Frustrating spins 1 on a 7-site fragment of the face-centred cubic lattice

All 7 sites have spin s = 1. H = Σ J Sᵢ·Sⱼ over 12 bonds:
J = 1 on 1–2, 2–3, 2–4, 2–5, 2–6, 3–7, 4–7, 5–7, 6–7
J = x on 2–7, 3–5, 4–6
As x rises from 0, bound the first point x* at which the ground state's total spin changes.

Bounds are rounded outwards (lower ones down, upper ones up), and the intercepts and slopes of the states' lines are rounded up. Percentages come from the printed bounds.

Write H = A + xB. For x ≤ 0, Lieb–Mattis applies to the sublattices {1,3,4,5,6} and {2,7}, of spins 5×1 = 5 and 2×1 = 2, so S = 3. Let E be the lowest energy with S = 3, and F that of the other 7 sectors. Certified diagonalization (<0.1 s) gives, at x = 0:
S | multiplets | energy ≥ | slope ⟨B⟩ ≤
0 | 36 | −7.001 | 1.001
1 | 91 | −9.001 | 3.001
2 | 105 | −9.946 | 2.966
3 | 84 | −10.959 | 2.972
4 | 49 | −7.498 | 2.864
5 | 21 | −3.038 | 2.805
6 | 6 | 2.465 | 2.878
The one sector left out has energy ≥ 8.999.

Split B into solvable pieces:
  S₂·S₇ ≥ −1×(1 + 1) = −2
  S₃·S₅ ≥ −1×(1 + 1) = −2; likewise S₄·S₆
So B ≥ −2 − 2×2 = −6. By Weyl, F ≥ −9.946 − 6x while E's state at x = 0 gives E ≤ −10.958 + 2.972x, so x* ≥ 1.012/8.972 ≥ 0.112.

E and F are concave, so they lie above their chords and below their states' lines ⟨A⟩ + x⟨B⟩. The spin holds while one of E's lines is under F's chords, and has changed once one of F's lines is under E's chords. A coarse scan first finds the spin changed at x = 1.5, so start there.
x = 1.5: E ≥ −6.733 with line −1.319 − 3.608x, and F ≥ −9.793 (S = 1) with line −1.309 − 5.655x.
  −10.958 + 2.972x minus F's chord is −1.012 at 0 and 3.293 at 1.5, so x* ≥ 1.5×1.012/4.305 ≥ 0.35.
  −1.309 − 5.655x minus E's chord is 9.65 at 0 and −3.0585 at 1.5, so x* ≤ 1.5×9.65/12.7085 ≤ 1.14.
x = 0.7: E ≥ −8.884 with line −10.95 + 2.953x, and F ≥ −8.273 (S = 2) with line −8.917 + 0.922x.
  [0, 0.7] is safe: at worst, at 0.7, −8.882 < −8.273.
  −10.95 + 2.953x minus F's chord is −0.6099 at 0.7 and 3.2725 at 1.5, so x* ≥ 0.7 + 0.8×0.6099/3.8824 ≥ 0.82.
  −8.917 + 0.922x minus E's chord is 0.6124 at 0.7 and −0.801 at 1.5, so x* ≤ 0.7 + 0.8×0.6124/1.4134 ≤ 1.05.
x = 1.2: E ≥ −7.414 with line −10.921 + 2.924x, and F ≥ −8.261 (S = 1) with line −6.621 − 1.365x.
  −10.95 + 2.953x minus F's chord is −0.6099 at 0.7 and 0.8546 at 1.2, so x* ≥ 0.7 + 0.5×0.6099/1.4645 ≥ 0.908.
  −8.917 + 0.922x minus E's chord is 0.6124 at 0.7 and −0.3966 at 1.2, so x* ≤ 0.7 + 0.5×0.6124/1.009 ≤ 1.004.
x = 0.95: E ≥ −8.147 with line −10.94 + 2.941x, and F ≥ −8.045 (S = 2) with line −8.895 + 0.896x.
  [0.7, 0.95] is safe: at worst, at 0.95, −8.146 < −8.045.
  −10.94 + 2.941x minus F's chord is −0.10105 at 0.95 and 0.8502 at 1.2, so x* ≥ 0.95 + 0.25×0.10105/0.95125 ≥ 0.976.
  −8.895 + 0.896x minus E's chord is 0.1032 at 0.95 and −0.4058 at 1.2, so x* ≤ 0.95 + 0.25×0.1032/0.509 ≤ 1.001.
x = 1.01: E ≥ −7.9707 with line −10.9368 + 2.9369x, and F ≥ −8.0126 (S = 1) with line −6.7454 − 1.2545x.
  −10.9368 + 2.9369x minus F's chord is −0.101745 at 0.95 and 0.042069 at 1.01, so x* ≥ 0.95 + 0.06×0.101745/0.143814 ≥ 0.9924.
  −6.7454 − 1.2545x minus E's chord is 0.209825 at 0.95 and −0.041745 at 1.01, so x* ≤ 0.95 + 0.06×0.209825/0.25157 ≤ 1.0001.
x = 0.995: E ≥ −8.0147 with line −10.9378 + 2.9379x, and F ≥ −8.0045 (S = 2) with line −8.8895 + 0.8896x.
  [0.95, 0.995] is safe: at worst, at 0.995, −8.014 < −8.005.
  −10.9378 + 2.9379x minus F's chord is −0.0100895 at 0.995 and 0.042079 at 1.01, so x* ≥ 0.995 + 0.015×0.0100895/0.0521685 ≥ 0.9979.

So 0.9979 ≤ x* ≤ 1.0001. The width is 0.22% of the lower end, and Weyl's bound reached 11% of that end. To first order in x, S = 0 would cross at (−7.001 + 10.959)/(2.972 − 1.001) ≈ 2.01. Classical spins start to cant near 1.00. Further diagonalization finds a ground state with S = 1 at x = 1.01, 1.5, 2, 3, 5 and 10.